Magnetization steps of spins 3/2 on a closed ladder of 5 rungs with crossed diagonals

All 10 sites have spin s = 3/2. H = Σ J Sᵢ·Sⱼ over 25 bonds:
J = 2 on the path 1–2–…–10, 1–5, 1–7, 1–10, 2–6, 2–8, 3–7, 3–9, 4–8, 4–10, 5–9, 6–10
J = 1 on 1–6, 2–7, 3–8, 4–9, 5–10
Bound the lowest energy E(S) of each total spin. With M the total Sᶻ, which M are provably the ground state's in H − hM?

Bounds on E(S) are rounded outwards (lower ones down, upper ones up), and the largest ε is rounded up. Gaps, steps and percentages come from the printed numbers.

The polarized state has E(15) = 20×4.5 + 5×2.25 = 101.25. A magnon Σ uᵢS⁻ᵢ lowers this by ε if εuᵢ = Σⱼ J sⱼ(uᵢ − uⱼ). Here Σⱼ J sⱼ is 13.5 on every site, which leads to ε(ε − 15)⁵(ε² − 30ε + 180)² = 0. The largest ε is the top root of ε² − 30ε + 180, just under 21.7083 (2-fold). With each spin split into 2s spins 1/2, magnons are bosons whose hard cores and SᶻSᶻ repulsion (J > 0) only raise the energy, so E(15 − k) ≥ 101.25 − 21.7083k, and ε is the saturation field.

For S = 10, split H − 16M into solvable pieces, whose minima add up to a lower bound. S(A) sums the spins on the sites A, and a ⊗ b → c gives the sizes of two spins and of their sum. M′ is a piece's own M:
  −3 S₁·S₆ is least at 3/2 ⊗ 3/2 → 3: 3×(−2.25) = −6.75; likewise S₂·S₇, S₃·S₈, S₄·S₉ and S₅·S₁₀
  S(1,2,6,7)² − 8M′ is least at spin 3: 12 − 8×3 = −12; likewise S(1,5,6,10)², S(2,3,7,8)², S(3,4,8,9)² and S(4,5,9,10)²
Bonds in several pieces get their full J: 2×2 − 3 = 1 on 1–6 (and bonds equivalent by symmetry). The pieces' fields total 2×8 = 16 on every site. Subtract the squares' s(s+1) terms, 75. The sum is −5×6.75 − 5×12 − 75 = −168.75, so at M = S, E(S) ≥ −168.75 + 16S.

A moment bound minimizes ⟨H⟩ requiring only ⟨O†O⟩ ≥ 0 for spin polynomials O of a given degree (at degree 3, scalars and vectors on connected sites), and that S² acts as S(S+1) in the moments used. From degree 2 it also uses two facts about a sector's lowest state: ⟨[H, Sᵢ·Sⱼ×Sₖ]⟩ = 0, and ⟨[O, [H, O]]⟩ ≥ 0 for O = Σ c Sᵢ·Sⱼ. At S = 10 the sizes are 3 (<0.1 s), 29 (<0.1 s) and 149 (0.2 s) moments. Certified bounds on E(S), with the pieces retuned for each S:
S | multiplets | magnons ≥ | pieces ≥ | degree 1 ≥ | degree 2 ≥ | degree 3 ≥ | trial ≤
14 | 9 | 79.54 | 77.25 | 49.35 | 78.95 | 79.53 | 79.55
13 | 45 | 57.83 | 53.25 | 29.09 | 58.10 | 58.60 | 59.22
12 | 165 | 36.12 | 31.25 | 10.28 | 38.71 | 39.37 | 40.30
11 | 485 | 14.41 | 11.25 | −7.09 | 20.78 | 21.64 | 22.77
10 | 1197 | −7.30 | −8.75 | −23.01 | 4.33 | 5.36 | 6.65
9 | 2553 | −29.00 | −24.75 | −37.48 | −10.64 | −9.46 | −8.03
8 | 4785 | −50.71 | −40.75 | −50.51 | −24.12 | −22.83 | −21.31
7 | 7965 | −72.42 | −54.75 | −62.09 | −36.11 | −34.75 | −33.17
6 | 11,845 | −94.13 | −66.75 | −72.22 | −46.54 | −45.20 | −43.61
5 | 15,753 | −115.84 | −78.75 | −80.90 | −55.25 | −54.17 | −52.63
4 | 18,657 | −137.55 | −86.75 | −88.14 | −62.33 | −61.64 | −60.22
3 | 19,425 | −159.25 | −94.00 | −93.92 | −68.00 | −67.60 | −66.40
2 | 17,225 | −180.96 | −95.50 | −98.27 | −72.25 | −72.04 | −71.15
1 | 11,925 | −202.67 | −96.50 | −101.16 | −75.08 | −74.94 | −74.49
0 | 4269 | −224.38 | −97.50 | −102.61 | −76.50 | −76.42 | −76.41

Relative to the spectrum's width, about 101.25 + 76.41 = 177.66, the worst gaps to the trial energies are 83% for magnons (at S = 0), 16% for pieces (at S = 3), 17% for degree 1 (at S = 14), 1.7% for degree 2 (at S = 7) and 0.89% for degree 3 (at S = 6).

M = S is lowest wherever its trial energy − hS is below the lower bound − hS′ of every other spin S′. That proves these steps below saturation:
  M = 0 between h = 0 and −74.94 + 76.41 = 1.47
  M = 1 between h = −74.49 + 76.42 = 1.93 and −72.04 + 74.49 = 2.45
  M = 13 between h = 59.22 − 39.37 = 19.85 and 79.54 − 59.22 = 20.32
  M = 14 between h = 79.55 − 58.6 = 20.95 and 101.25 − 79.55 = 21.7
The widest of these, at M = 0, spans 6.8% of the saturation field. The table leaves M = 2, 3, 4, 5, 6, 7, 8, 9, 10, 11 and 12 undecided.